Entropy of a four-state model with anisotropic exclusions on the square lattice

Each site of the infinite square lattice is in one of the states a, b, c, d. Neighbours along x may not form the pairs cd or dd, and neighbours along y may not form the pairs ab, ad, bc, cc or dd, in either order. All allowed configurations have weight 1. Bound κ = lim Z^(1/N), where Z sums these weights on a rectangle of N sites with free boundaries. The entropy per site is ln κ.

Bounds are rounded outwards (lower ones down, upper ones up), and the gaps between them come from the printed numbers.

Let λₙ and μₙ be the growth factors of Z per row on an open strip and on a cylinder, with rows of n sites along x. Building Z column by column instead uses a matrix S that is symmetric, because the weights are mirror symmetric. Rayleigh's principle for S, with half of a strip as trial vector, gives κ^(n−m) ≥ λₙ/λₘ for odd m < n, and tr Sⁿ gives κⁿ ≤ μₙ for even n (Calkin–Wilf).

Each growth factor is the top eigenvalue of a transfer matrix T. Rows equivalent under spatial symmetry form one class. Entry (i, j) sums the weights of all rows of class j that can follow one of class i. Rows that are forbidden, or that nothing can follow, are left out.

Strip of 1, on a, b, c, d: T = [1 0 1 0; 0 1 0 1; 1 0 0 1; 0 1 1 0], so λ₁ = 2.
Strip of 2, on aa, ab, ac, ad, bb, bc, bd, cc: T = [1 0 2 0 0 0 0 1; 0 1 0 1 0 1 0 0; 1 0 1 1 0 0 0 0; 0 1 1 0 0 1 0 1; 0 0 0 0 1 0 2 0; 0 1 0 1 0 0 1 0; 0 0 0 0 1 1 1 0; 1 0 0 2 0 0 0 0] maps (18, 10, 14, 14, 5, 9, 6, 14) to (60, 33, 46, 47, 17, 30, 20, 46), so 46/14 ≤ λ₂ ≤ 17/5. Numerically, λ₂ ≈ 3.3202. Closing it changes nothing, so μ₂ = λ₂.
Cylinder of 3, on aaa, aab, aac, aad, abb, abc, abd, acc, bbb, bbc, bbd, bcc, ccc: T = [1 0 3 0 0 0 0 3 0 0 0 0 1; 0 1 0 1 0 2 0 0 0 0 0 1 0; 1 0 2 1 0 0 0 1 0 0 0 0 0; 0 1 1 0 0 2 0 2 0 0 0 1 1; 0 0 0 0 1 0 2 0 0 1 0 0 0; 0 1 0 1 0 1 1 0 0 0 0 0 0; 0 0 0 0 1 1 1 0 0 1 0 1 0; 1 0 1 2 0 0 0 0 0 0 0 0 0; 0 0 0 0 0 0 0 0 1 0 3 0 0; 0 0 0 0 1 0 2 0 0 0 1 0 0; 0 0 0 0 0 0 0 0 1 1 2 0 0; 0 1 0 1 0 0 2 0 0 0 0 0 0; 1 0 0 3 0 0 0 0 0 0 0 0 0] maps (299, 101, 202, 198, 29, 81, 49, 170, 7, 26, 10, 75, 169) to (1584, 536, 1071, 1049, 153, 429, 260, 897, 37, 137, 53, 397, 893), so 137/26 ≤ μ₃ ≤ 536/101. Numerically, μ₃ ≈ 5.2950.

Each eigenvalue lies between a Rayleigh quotient and the largest ratio (Tv)ᵢ/vᵢ of a positive vector (Collatz–Wielandt), and what follows uses those enclosures unrounded, or the exact values. The table takes the best m, and gives the least gap so far in ln κ over the entropy, Δ ≈ 0.557 per site. The time at n = 5 includes finding μ₅.
n | m | κ ≥ | κ ≤ | gap/Δ | time
2 | 1 | 1.6601 | 1.8222 | 17% | <0.01 s
3 | 1 | 1.7163 | – | 11% | <0.01 s
4 | 3 | 1.7368 | 1.7492 | 1.3% | <0.01 s
5 | 3 | 1.7428 | – | 0.66% | 0.03 s
6 | 5 | 1.7450 | 1.7463 | 0.13% | 0.1 s
7 | 5 | 1.74567 | – | 0.065% | 0.1 s
8 | 7 | 1.745893 | 1.746010 | 0.012% | 4 s
9 | 7 | 1.745955 | – | 0.0057% | 4 s

Parity matters here: λ₃/λ₂ = 1.774 exceeds κ and μ₃^(1/3) = 1.7430 is below κ. The trial vector may also weight the states a, b, c, d along each side of the strip: (8, 8, 7, 5) lifts √(λ₃/λ₁) from 1.71631 to 1.74547, and (3, 3, 3, 2) lifts √(λ₅/λ₃) from 1.742861 to 1.745912. Strips and cylinders with rows along y give 1.722 ≤ κ ≤ 1.820 up to n = 6.

Altogether 1.745955 ≤ κ ≤ 1.746010, so 0.557301 ≤ ln κ ≤ 0.557334. With activities exp(∓0.02) for state a, μ₈ gives κ ≤ 1.726555 and κ ≤ 1.766063. By convexity, with κ ≥ 1.745955, its share ρ of the sites obeys 0.558 ≤ ρ ≤ 0.573.